How much charge puts NH⁷⁺'s 2pπ level at −8?

An electron in ℝ³ has H = −½Δ − λ(7/r_A + 1/r_B) in atomic units, with A and B fixed 0.25 apart. 2pπ is the lowest level with axial angular momentum 1. We enclose the coupling λ at which its energy is −8.

Bounds are rounded outwards (lower ones down, upper ones up), and the denominator ⟨P·WP⟩ is rounded down. Gaps come from the printed bounds.

Put ξ = (r_A+r_B)/0.25, η = (r_B−r_A)/0.25 and ψ = (x+iy)e^(−0.5ξ)P(ξ,η), with AB along z. Times 2r_Ar_B, the equation becomes LP = λWP, with W = 2ξ + 1.5η ≥ 0.5 and
LP = −(ξ²−1)(P_ξξ − P_ξ) − 4ξ(P_ξ − 0.5P) − (1−η²)(P_ηη − 0.25P) + 4ηP_η.
L is symmetric for the weight [(ξ²−1)(1−η²)]e^(−ξ), under which ξ and η are independent, with ⟨ξ⟩ = 7/2, ⟨ξ²⟩ = 15, ⟨η²⟩ = 1/5, ⟨η⁴⟩ = 3/35, ⟨η⁶⟩ = 1/21 and ⟨η⁸⟩ = 1/33.

λ is the lowest eigenvalue of this problem, and Temple's bound needs a floor ρ under the second. The values of 1/λ are the eigenvalues of the attraction relative to −½Δ + 8. For one charge Z they are (1/4)Z times 1/2 (once), 1/3, 1/4, …, from hydrogen's levels at m = 1. By Weyl's inequality, the sum's second is at most A's second plus B's first. So 1/λ₂ ≤ (7/4)(1/3) + (1/4)(1/2), and ρ = 24/17 will do. Adding the two top ones already gives λ ≥ 1.

L acts as
L(1) = 0.25 + 2ξ − 0.25η²,
L(η) = 4.25η + 2ξη − 0.25η³,
L(η²) = −2 + 10.25η² + 2ξη² − 0.25η⁴,
so P = 13 + 5η + η² has LP = 1.25 + 26ξ + 21.25η + 10ξη + 7η² + 2ξη² − 1.25η³ − 0.25η⁴ and WP = 26ξ + 19.5η + 10ξη + 7.5η² + 2ξη² + 1.5η³.
Then ⟨P·LP⟩/⟨P·WP⟩ ≈ 1310.724/1295.285, the mean, is between 1.01191 and 1.01192, so λ ≤ 1.01192. The residual f = LP − 1.01WP is
1.25 − 0.26ξ + 1.555η − 0.1ξη − 0.575η² − 0.02ξη² − 2.765η³ − 0.25η⁴.
Averaged over η, f² is about 1.376 − 0.6014ξ + 0.07171ξ², and its exact coefficients give ⟨f²⟩ ≤ 0.347. The variance is at most ⟨f²/W⟩/⟨P·WP⟩, and W ≥ 0.5 puts that under 0.347/(0.5×1295.285) ≤ 0.000536. Temple's bound, mean − variance/(ρ − mean), is λ ≥ 1.01191 − 0.000536/(24/17 − 1.01192) ≥ 1.0105.

Goerisch's device recovers what W ≥ 0.5 wastes: for any polynomial w, ⟨f²/W⟩ ≤ 2⟨fw⟩ − ⟨Ww²⟩ + ⟨(f−Ww)²⟩/0.5. From 0.694 at w = 0, the best w of degrees (0,1) in ξ and η gives 0.692 (λ ≥ 1.01057), (1,2) gives 0.312 (λ ≥ 1.01130), (1,4) gives 0.187 (λ ≥ 1.01154), (2,6) gives 0.106 (λ ≥ 1.01170) and (4,8) gives 0.0710 (λ ≥ 1.01177).

At w = 0, dropping any term but the 13 from 13 + 5η + η² leaves [0.64, 1.03] without 5η and [0.989, 1.013] without η².

Lehmann's method maximizes Temple's bound over all P of given degrees in ξ and η, still with ρ = 24/17. The small w has the same degrees as P, and the large w, which the gap refers to, one more in ξ and two more in η. Each row raises whichever degree turns out to help more.
degrees | λ ≥ (small w) | λ ≥ (large w) | λ ≤ | gap/λ | time
(0,0) | 0.672 | 0.974 | 1.029 | 5.4% | 3 ms
(0,1) | 0.9950 | 1.0094 | 1.0124 | 0.30% | 5 ms
(0,2) | 1.01071 | 1.01157 | 1.01192 | 0.035% | 7 ms
(1,2) | 1.01147 | 1.01175 | 1.01188 | 0.013% | 10 ms
(2,2) | 1.011616 | 1.011809 | 1.011869 | 0.0059% | 40 ms
(2,3) | 1.011799 | 1.011836 | 1.011865 | 0.0029% | 60 ms
(3,3) | 1.011839 | 1.011853 | 1.011864 | 0.0011% | 90 ms
(4,3) | 1.0118531 | 1.0118590 | 1.0118635 | 0.00044% | 0.1 s
(5,3) | 1.0118580 | 1.0118613 | 1.0118634 | 0.00021% | 0.2 s

By scaling, charges 7 and 1 at the distance 0.25λ have the energy (−8)/λ². By the virial theorem, distance times energy falls as they part, so NH⁷⁺ at 0.25 has 2pπ above (−8)/1.011861 ≥ −7.907.